Temple's bound for LiH₂⁴⁺ as a bent triatomic

Nuclei 1–3, of charges 3, 1, 1, are fixed in the xy plane with R₁₂ = 2.5, R₂₃ = 2.5 and an angle of 75° at 2, which the x axis bisects. An electron in ℝ³, at distances r₁, r₂, r₃ from them, has H = −½Δ − 3/r₁ − 1/r₂ − 1/r₃ in atomic units. We enclose its ground energy E from a trial function's mean ⟨H⟩ and variance σ².

Bounds are rounded outwards (lower ones down, upper ones up), and gaps come from the printed numbers. Each basis's ⟨H⟩ and Eckart's numerator are rounded up, and ρ and Eckart's denominator down.

The point group is Cs, and no two sites are equivalent. The distances, which the sums use unrounded, are
site | to 1 | to 2 | to 3 | others' charge/distance, summed | ⟨H⟩ in its 1s orbital
1 | 0 | 2.5 | 3.04 | 0.729 | −5.23
2 | 2.5 | 0 | 2.5 | 1.60 | −2.06
3 | 3.04 | 2.5 | 0 | 1.39 | −1.87

The ground state has no node, so the group leaves it unchanged, and all trial functions below are invariant too. If ρ is at most the next level of that symmetry, then ⟨(H−E)(H−ρ)⟩ ≥ 0, so E ≥ ⟨H⟩ − σ²/(ρ − ⟨H⟩) once ⟨H⟩ < ρ. Birman–Schwinger with N Sturmian shells on each of the 3 sites and a bounded tail certifies these floors under the first three such levels:
N | lowest | second | third | time
2 | −6.73 | −2.81 | −2.71 | 20 ms
4 | −5.79 | −2.36 | −2.00 | 20 ms
6 | −5.48 | −2.31 | −1.94 | 40 ms
8 | −5.36 | −2.30 | −1.93 | 0.1 s
12 | −5.28 | −2.29 | −1.93 | 1.7 s
13 | −5.272 | −2.282 | −1.922 | 2.2 s
So take ρ = −2.29.

As a first trial function u, add up
2e^(−0.8r₁²) + 10e^(−4r₁²) + 8e^(−25r₁²).
With T = −½Δ and V = T − H, normalized u has ⟨T⟩ = 4.67, ⟨V⟩ = 9.84, ‖Tu‖² = 77.6, 2⟨Tu,Vu⟩ = 201.6 and ⟨V²⟩ = 171.2. So ⟨H⟩ is in [−5.18, −5.17] and σ² = ‖Hu‖² − ⟨H⟩² ≈ 77.6 − 201.6 + 171.2 − 26.7, from unrounded integrals, is at most 20.6, which gives E ≥ −5.18 − 20.6/2.88 ≥ −12.4.

Now give each site Gaussians with exponents 0.2×2.5ʲ, j = 0–31 for s, 1–10 for p, 1–6 for d and 2–4 for f, and keep their combinations of that symmetry; the interval integrals take 1.8 s. Temple uses the Ritz vector, and Lehmann's bound is Temple's maximized over the basis, which grows in j or in angular momentum, whichever gives the smaller σ². The split is the percentage of σ² within 0.04 of a site, from 0.04 to 0.4, and beyond 0.4 (uncertified).
basis | size | ⟨H⟩ | σ² ≤ | split | Temple | Lehmann | its gap/(−E)
s, j≤3 | 12 | −4.793 | 20.0 | 38/54/8 | −12.79 | −7.68 | 55%
s, j≤6 | 21 | −5.215 | 15.2 | 87/13/<1 | −10.42 | −7.16 | 37%
s, j≤10 | 33 | −5.228 | 3.07 | 99/1/<1 | −6.28 | −5.96 | 14%
s, j≤15 | 48 | −5.228 | 0.329 | 98/<1/2 | −5.34 | −5.34 | 2.1%
s, j≤20 | 63 | −5.2286 | 0.0400 | 82/2/16 | −5.243 | −5.242 | 0.26%
s, j≤25 | 78 | −5.22865 | 0.0106 | 32/7/61 | −5.2323 | −5.2320 | 0.064%
sp, j≤25 | 138 | −5.23019 | 0.00397 | 84/1/15 | −5.2316 | −5.2315 | 0.025%
sp, j≤31 | 156 | −5.230199 | 0.000873 | 25/6/69 | −5.23050 | −5.23047 | 0.0052%
spd, j≤31 | 210 | −5.230258 | 0.000488 | 45/8/47 | −5.23043 | −5.23042 | 0.0031%
spdf, j≤31 | 246 | −5.230262 | 0.000449 | 49/8/43 | −5.23042 | −5.23041 | 0.0028%
In the last row Temple's bound is 0.000449/2.94 ≈ 0.00015 under ⟨H⟩, and beats the Sturmian floor −5.272.

Raising the top exponent from 1907 to 186265 divides σ² by 9.3 and lifts Temple's bound by 0.94, while the unrounded ⟨H⟩ moves by 6×10⁻⁵. A missing cusp costs variance in proportion to (charge × ψ)² at the site. The best ψ has |ψ| = 2.9 at {1}, |ψ| = 0.0046 at {2} and |ψ| = 0.00098 at {3}, which, counting every site, predicts shares of 100%, <1% and <1%; within 0.04 of the sites, the row s, j≤10 has 100%, <1% and <1%. In the row s, j≤3, Lehmann's vector cuts Temple's error, measured from −5.230262, 3.1-fold although only 32% of it is the wanted state; 40% is the last row's second Ritz state, at −2.28.

Leaving out some of the 246 functions moves the two unrounded bounds as follows:
left out | ⟨H⟩ rises by | Lehmann falls by
j>10 | 6.1×10⁻⁵ | 0.34
exponents up to 0.5 | 0.0042 | 0.0019
p | 0.0013 | 0.00046
d | 5.6×10⁻⁵ | 4.8×10⁻⁵
f | 3.9×10⁻⁶ | 7.7×10⁻⁶
those on {1} | 2.7 | 3.0
those on {2} | 9.5×10⁻⁶ | 1.2×10⁻⁵
those on {3} | 8.5×10⁻⁷ | 1.3×10⁻⁶

With ρ = −2.81 from N = 2, Temple's last gap would be 0.00019 in place of 0.00015. Lehmann's method with two levels under ρ = −1.93 gives E ≥ −5.23040. Its floor for the second level of this symmetry is no better than the Sturmian one, which, with the second Ritz value, puts that level in [−2.2820, −2.2755], which is [2.9482, 2.9549] above E. By Eckart's inequality, at most (⟨H⟩ − E)/(ρ − E) ≤ 0.00014/2.94 ≤ 4.8×10⁻⁵ of the last Ritz vector's squared norm lies outside the true state. Altogether −5.2304 ≤ E ≤ −5.230262.